Nine particles with a power-law potential: the lowest level of each permutation symmetry

Nine particles of equal mass move in the three-dimensional continuum at zero total momentum, with H = Σpᵢ²/2m + Σv(rᵢⱼ) over 36 pairs and v(r) = r³. Units are ħ = m = 1. Functions of their positions are sorted by Young diagrams, from the symmetric [9] to the antisymmetric [1,1,1,1,1,1,1,1,1]. Bound the bottom E of the spectrum for each diagram with at most four rows. Which orderings follow?

Bounds and ranges are rounded outwards (lower ends down, upper ends up). Gaps come from the printed numbers.

Pairs. At zero total momentum H is the sum over pairs of ap² + v with a = 2/9 (Hall–Post), so an even pair is above that operator's lowest even level, and an odd pair above its lowest odd one. These are at least 1.399 and 2.511. On average, even pairs outnumber odd ones by the diagram's content, Σ(column − row).
Stars. H is also half the sum, over each choice of a central particle, of the others moving independently around it in ap² + v with a = 1/8 (Lévy-Leblond). They must fill its levels as if each column of the diagram were one kind of fermion. Let Fₙ be the sum of the lowest n states; labels such as 1p count the levels within a partial wave. A column of length n then contributes [(9 − n)Fₙ + nFₙ₋₁]/2. The lowest states are at or above 0.990 (1s) and 1.778 (1p ×3).
diagram | content | even, odd pairs | pairs: E ≥
[9] | 36 | 36, 0 | 50.36
[8,1] | 27 | 31.5, 4.5 | 55.36
[7,2] | 20 | 28, 8 | 59.26
[7,1,1] | 18 | 27, 9 | 60.37
[6,3] | 15 | 25.5, 10.5 | 62.04
[6,2,1] | 12 | 24, 12 | 63.70
[6,1,1,1] | 9 | 22.5, 13.5 | 65.37
[5,4] | 12 | 24, 12 | 63.70
[5,3,1] | 8 | 22, 14 | 65.93
[5,2,2] | 6 | 21, 15 | 67.04
[5,2,1,1] | 4 | 20, 16 | 68.15
[4,4,1] | 6 | 21, 15 | 67.04
[4,3,2] | 3 | 19.5, 16.5 | 68.71
[4,3,1,1] | 1 | 18.5, 17.5 | 69.82
[4,2,2,1] | −1 | 17.5, 18.5 | 70.93
[3,3,3] | 0 | 18, 18 | 70.38
[3,3,2,1] | −3 | 16.5, 19.5 | 72.04
[3,2,2,2] | −6 | 15, 21 | 73.71
Stars beat pairs for none of these; for [3,2,2,2] they give 5 F₄ + 4 F₃ + 4 F₁ ≥ 53.76.

Upper bounds come from one determinant for each column, a product that has exactly that symmetry because the columns fill nested sets of oscillator orbitals, the lowest being exp(−r²/2s), filled in the order x, y, z, xx, xy, xz, yy, …. With Q quanta, their internal kinetic energy is (Q + 12)/2s, and their potential energy is a sum of Talmi integrals Iₖ, the means of v in the densities r²ᵏ exp(−r²/2s). As v is convex in r², any tangent α + λr² lies below it, and that solvable problem bounds E from the same side (envelope theory). The gap to the best lower bound is relative to the trial state's kinetic energy.
diagram | Q | ⟨V⟩ | s | E ≤ | envelope: E ≥ | gap
[9] | 0 | 36I₀ | 0.198 | 50.55 | 46.55 | 0.63%
[8,1] | 1 | (63/2)I₀ + (9/2)I₁ | 0.195 | 55.60 | 51.24 | 0.72%
[7,2] | 2 | (111/4)I₀ + (15/2)I₁ + (3/4)I₂ | 0.192 | 60.71 | 56.01 | 4.0%
[7,1,1] | 2 | 27I₀ + 9I₁ | 0.192 | 60.63 | 56.01 | 0.71%
[6,3] | 3 | (99/4)I₀ + 9I₁ + (9/4)I₂ | 0.19 | 65.88 | 60.85 | 9.7%
[6,2,1] | 3 | (47/2)I₀ + (23/2)I₁ + I₂ | 0.19 | 65.75 | 60.85 | 5.2%
[6,1,1,1] | 3 | (45/2)I₀ + (27/2)I₁ | 0.19 | 65.65 | 60.85 | 0.71%
[5,4] | 4 | (45/2)I₀ + 9I₁ + (9/2)I₂ | 0.187 | 71.12 | 65.75 | 13%
[5,3,1] | 4 | (83/4)I₀ + (25/2)I₁ + (11/4)I₂ | 0.188 | 70.94 | 65.75 | 12%
[5,2,2] | 4 | 20I₀ + 14I₁ + 2I₂ | 0.188 | 70.86 | 65.75 | 9.0%
[5,2,1,1] | 4 | (77/4)I₀ + (31/2)I₁ + (5/4)I₂ | 0.188 | 70.79 | 65.75 | 6.2%
[4,4,1] | 5 | (75/4)I₀ + 12I₁ + (21/4)I₂ | 0.186 | 76.20 | 70.71 | 12%
[4,3,2] | 5 | (35/2)I₀ + (29/2)I₁ + 4I₂ | 0.186 | 76.07 | 70.71 | 12%
[4,3,1,1] | 5 | (67/4)I₀ + 16I₁ + (13/4)I₂ | 0.186 | 75.99 | 70.71 | 12%
[4,2,2,1] | 5 | 16I₀ + (35/2)I₁ + (5/2)I₂ | 0.187 | 75.91 | 70.71 | 11%
[3,3,3] | 6 | 15I₀ + 15I₁ + 6I₂ | 0.185 | 81.26 | 75.73 | 11%
[3,3,2,1] | 6 | (55/4)I₀ + (35/2)I₁ + (19/4)I₂ | 0.185 | 81.13 | 75.73 | 11%
[3,2,2,2] | 6 | (51/4)I₀ + (39/2)I₁ + (15/4)I₂ | 0.185 | 81.03 | 75.73 | 11%

What follows. The bounds order 106 of the 153 pairs of diagrams, through chains of these steps: [9] is below [8,1]; [8,1] is below [7,2] and [7,1,1]; [7,2] and [7,1,1] are below [6,3], [6,2,1] and [6,1,1,1]; [6,3] and [6,2,1] are below [5,3,1], [5,2,2], [5,2,1,1], [4,4,1], [4,3,2] and [4,3,1,1]; [6,1,1,1] is below [5,4], [5,3,1], [5,2,2], [5,2,1,1], [4,4,1], [4,3,2] and [4,3,1,1]; [5,4] and [5,3,1] are below [3,3,3], [3,3,2,1] and [3,2,2,2]; and more. Among them are [7,1,1] < [6,3], [7,1,1] < [5,4] and [6,1,1,1] < [5,4], where neither diagram comes from the other by moving boxes downwards. The step from [9] to [8,1] costs between 4.81 and 5.24.